Electron capture from hydrogen (n = 3) into O⁷⁺ (n = 16)

An electron in ℝ³ has H = −½Δ − 8/r_A − 1/r_B in atomic units, with A and B fixed R apart. In ξ = (r_A+r_B)/R and η = (r_B−r_A)/R, the level 17uσ of OH⁸⁺ has axial angular momentum m = 0, one node in ξ and 15 nodes in η, and 18vσ has one more in η (the names are those of the united atom). How close do their energies E come for 80 ≤ R ≤ 110?

Bounds are rounded outwards (lower ones down, upper ones up). Percentages and the tables' bounds on the gap come from the printed numbers.

A's n = 16 parabolic state with n₁ = 1, n₂ = 14 has E ≈ −1/8 − 1/R − 39/R² − 1518/R³, and B's n = 3 state with n₂ = 1 has E ≈ −1/18 − 8/R + 288/R³. To order 1/R these uncertified curves meet at 7/(5/72) = 101, and with all their terms at 91.6. Their combinations have 14 + 1 = 15 or 16 nodes in η.

With E = −2p²/R², 2r_Ar_B(H−E) is the sum of X = −∂(ξ²−1)∂ + p²(ξ²−1) − 9Rξ on ξ > 1 and Y = −∂(1−η²)∂ + p²(1−η²) − 7Rη on |η| < 1. Both levels use X's second eigenvalue α, with Y's 16th or 17th β. Those never coincide, so 17uσ and 18vσ can't cross. As α + β grows with p and vanishes at a level, the level is above a trial energy exactly when α + β > 0 there. On Laguerre and Legendre series, X and Y are diagonal plus a sum of squares. Dropping the squares beyond a cut gives exact floors under α and β, and zeroing the coefficients beyond it gives ceilings.
At R = 90.1 and p = 24.25, 17uσ has α ≤ −719.0 and β ≤ 718.6, so α + β ≤ −0.4, and 18vσ has α ≥ −719.1 and β ≥ 719.4, so α + β ≥ 0.3. In Y, 588.1(1−η²) − 630.7η crests at η = −0.54 with the value 757.2, 38.7 above 17uσ's β ≈ 718.5, so the electron has to tunnel from B to A.

At 90.1, cuts at N Laguerre and L Legendre terms give:
N | L | 17uσ | 18vσ | apart by at least | time
3 | 29 | [−0.306, −0.139] | [−0.255, −0.130] | overlap | 20 ms
4 | 32 | [−0.212, −0.144] | [−0.199, −0.136] | overlap | 20 ms
5 | 35 | [−0.170, −0.144] | [−0.162, −0.141] | overlap | 20 ms
5 | 38 | [−0.1467, −0.1449] | [−0.1450, −0.1442] | overlap | 20 ms
5 | 41 | [−0.14520, −0.14504] | [−0.14487, −0.14470] | 0.00017 | 20 ms
6 | 45 | [−0.145068, −0.145066] | [−0.144728, −0.144725] | 0.000338 | 20 ms

From 80 to 110 the two trade places. The last column has each one's probability (uncertified) of being on B's side of the crest in Y's potential.
R | 17uσ | 18vσ | gap ≤ | on B
80 | [−0.1566, −0.1565] | [−0.1504, −0.1503] | 0.0063 | 0.96, 0.07
89 | [−0.14607, −0.14606] | [−0.14534, −0.14533] | 0.00074 | 0.90, 0.10
89.7 | [−0.14539, −0.14538] | [−0.14499, −0.14498] | 0.00041 | 0.72, 0.28
90.1 | [−0.1450664, −0.1450663] | [−0.1447258, −0.1447257] | 0.000341 | 0.42, 0.58
90.5 | [−0.14483, −0.14482] | [−0.14440, −0.14439] | 0.00044 | 0.16, 0.84
91 | [−0.14459, −0.14458] | [−0.14394, −0.14393] | 0.00066 | 0.05, 0.95
110 | [−0.140, −0.139] | [−0.129, −0.128] | 0.012 | <0.01, >0.99

A table says nothing between its rows, but the product RE falls as R grows, by the virial theorem. So on a stretch [x, y] the gap is at least (y × 18vσ's floor at y − x × 17uσ's ceiling at x)/y. For instance,
on [102.2, 110], (102.2×0.14 − 110×0.129)/110 ≥ 0.00107;
on [97.5, 102.2], (97.5×0.1422 − 102.2×0.1341)/102.2 ≥ 0.00156;
on [94.7, 97.5], (94.7×0.1431 − 97.5×0.138)/97.5 ≥ 0.000990;
on [90.15, 90.28], (90.15×0.14503 − 90.28×0.14459)/90.28 ≥ 0.000231;
on [90.03, 90.15], (90.03×0.14511 − 90.15×0.14469)/90.15 ≥ 0.000226;
on [89.9, 90.03], (89.9×0.14521 − 90.03×0.14478)/90.03 ≥ 0.000220;
on [83.7, 86.4], (83.7×0.1519 − 86.4×0.1466)/86.4 ≥ 0.000553;
on [80, 83.7], (80×0.1565 − 83.7×0.1481)/83.7 ≥ 0.00148.
21 stretches prove a gap of at least 0.000200, 38 stretches (1.3 s) prove 0.000310, and 78 stretches (2.8 s) prove 0.000335. So the least gap is in [0.000335, 0.000341], which fixes it to 1.8%; its top end is 0.61% of hydrogen's n = 3 binding energy.

The slopes of the two series differ by 7/R² − 78/R³ − 5418/R⁴ = 0.000673 at R = 90.1. With that, Landau–Zener theory (no bound) gives even odds of capture in one passage at the radial speed π(0.000341)²/(2 ln 2 × 0.000673) = 0.00039.